Seven quantum particles joined as a network of 7 bonds: bounds from springs

Seven distinguishable particles of mass 1, except that number 3 has mass 10, move in the three-dimensional continuum at zero total momentum. They are bonded along 12, 24, 25, 34, 35, 36, 37, and H = Σpᵢ²/2mᵢ + Σ_bonds v(r), with ħ = 1. Bound the ground-state energy E for v = −1/r and v = r.

Bounds are rounded outwards (lower ones down, upper ones up), and the constants in their formulas in the safe direction. Percentages come from the printed numbers.

If the kinetic energy is at least Σap², with each p conjugate to its bond, then E is at least the sum of the lowest levels e(a) of ap² + v. The naive split divides each particle's 1/2m equally among its bonds. Any springs kr²/2 on the bonds give a split that wastes nothing: if their ground state has ⟨r²⟩ = (3/2)D on a bond, then a = kD²/2 and p = Σₗ⟨rₗ·r⟩pₗ/⟨r²⟩ (optimized Hall–Post). In the tables D, a and e are rounded down in turn, and sums count each bond of a row. For k = 1 the normal modes' z = ω² solve (z − 1)(z − 2)(5z⁴ − 37z³ + 82z² − 67z + 16) = 0, and are 0.405, 1, 1.18, 1.59, 2, 4.23, so Σω = ΣD ≈ 7.45.
bonds | naive a | D | a
12 | 1/2 + 1/6 = 2/3 | 1.32267 | 0.87472
24, 25 | 1/6 + 1/4 = 5/12 | 1.15953 | 0.67225
34, 35 | 1/80 + 1/4 = 21/80 | 0.85983 | 0.36965
36, 37 | 1/80 + 1/2 = 41/80 | 1.04544 | 0.54647

For v = −1/r, scaling gives e(a) = −0.25/a. The best springs obey k ∝ 1/D^(3/2), solved by iteration (0.06 s) and rounded.
bond | naive e | e at k = 1 | tuned k | D | a | e
12 | −0.3750 | −0.2859 | 0.17 | 3.0786 | 0.8056 | −0.3104
24 (×2) | −0.6000 | −0.3719 | 0.43 | 1.6514 | 0.5863 | −0.4265
34 (×2) | −0.9524 | −0.6764 | 1 | 0.9399 | 0.4417 | −0.5660
36 (×2) | −0.4879 | −0.4575 | 0.53 | 1.4350 | 0.5456 | −0.4583
Summing over bonds gives E ≥ −4.4556 (naive), −3.2975 (k = 1) and −3.2120 (tuned k). Parabolas α + 0.127 kr²/2 that touch v lie above it, so envelope theory gives Σα + (3/2)Σω ≤ −4.2841 + 8.0171 × √0.127, and E ≤ −1.4270. A Gaussian with variances sD has ⟨H⟩ ≤ 2.0043/s − 4.6745/√s, so E ≤ −2.7255 at s = 0.735. Write it as exp(−ρ²/4s). Any function of this hyperradius ρ sees at most −0.44540∇² − 18.992/ρ in 18 dimensions, the operator that reproduces those terms, so E ≤ −2.8021.
Thus −3.2120 ≤ E ≤ −2.8021. Relative to the best upper bound, the three splits fall short by 59%, 18% and 15%, and the envelope misses by 49%. Tuning the springs closes 17% of the gap left at k = 1.

For v = r, scaling gives e(a) ≥ 2.3381 a^(1/3). The best springs obey k ∝ 1/√D, solved by iteration (0.06 s) and rounded.
bond | naive e | e at k = 1 | tuned k | D | a | e
12 | 2.042 | 2.23607 | 0.76 | 1.51087 | 0.86743 | 2.22984
24 (×2) | 1.746 | 2.04820 | 0.84 | 1.24720 | 0.65331 | 2.02878
34 (×2) | 1.497 | 1.67800 | 1 | 0.87828 | 0.38568 | 1.70191
36 (×2) | 1.871 | 1.91154 | 0.89 | 1.10803 | 0.54634 | 1.91139
Summing over bonds gives E ≥ 12.270 (naive), 13.51155 (k = 1) and 13.51400 (tuned k). Parabolas α + 0.832 kr²/2 that touch v lie above it, so envelope theory gives Σα + (3/2)Σω ≤ 4.774 + 10.459 × √0.832, and E ≤ 14.315. A Gaussian with variances sD has ⟨H⟩ ≤ 2.61467/s + 11.8763 √s, so E ≤ 13.553 at s = 0.579. Functions of its hyperradius see at most −0.581038∇² + 2.83841 ρ in 18 dimensions, so E ≤ 13.545.
Thus 13.51400 ≤ E ≤ 13.545. Relative to the best upper bound, the three splits fall short by 9.4%, 0.25% and 0.23%, and the envelope misses by 5.7%. Tuning the springs closes 7% of the gap left at k = 1.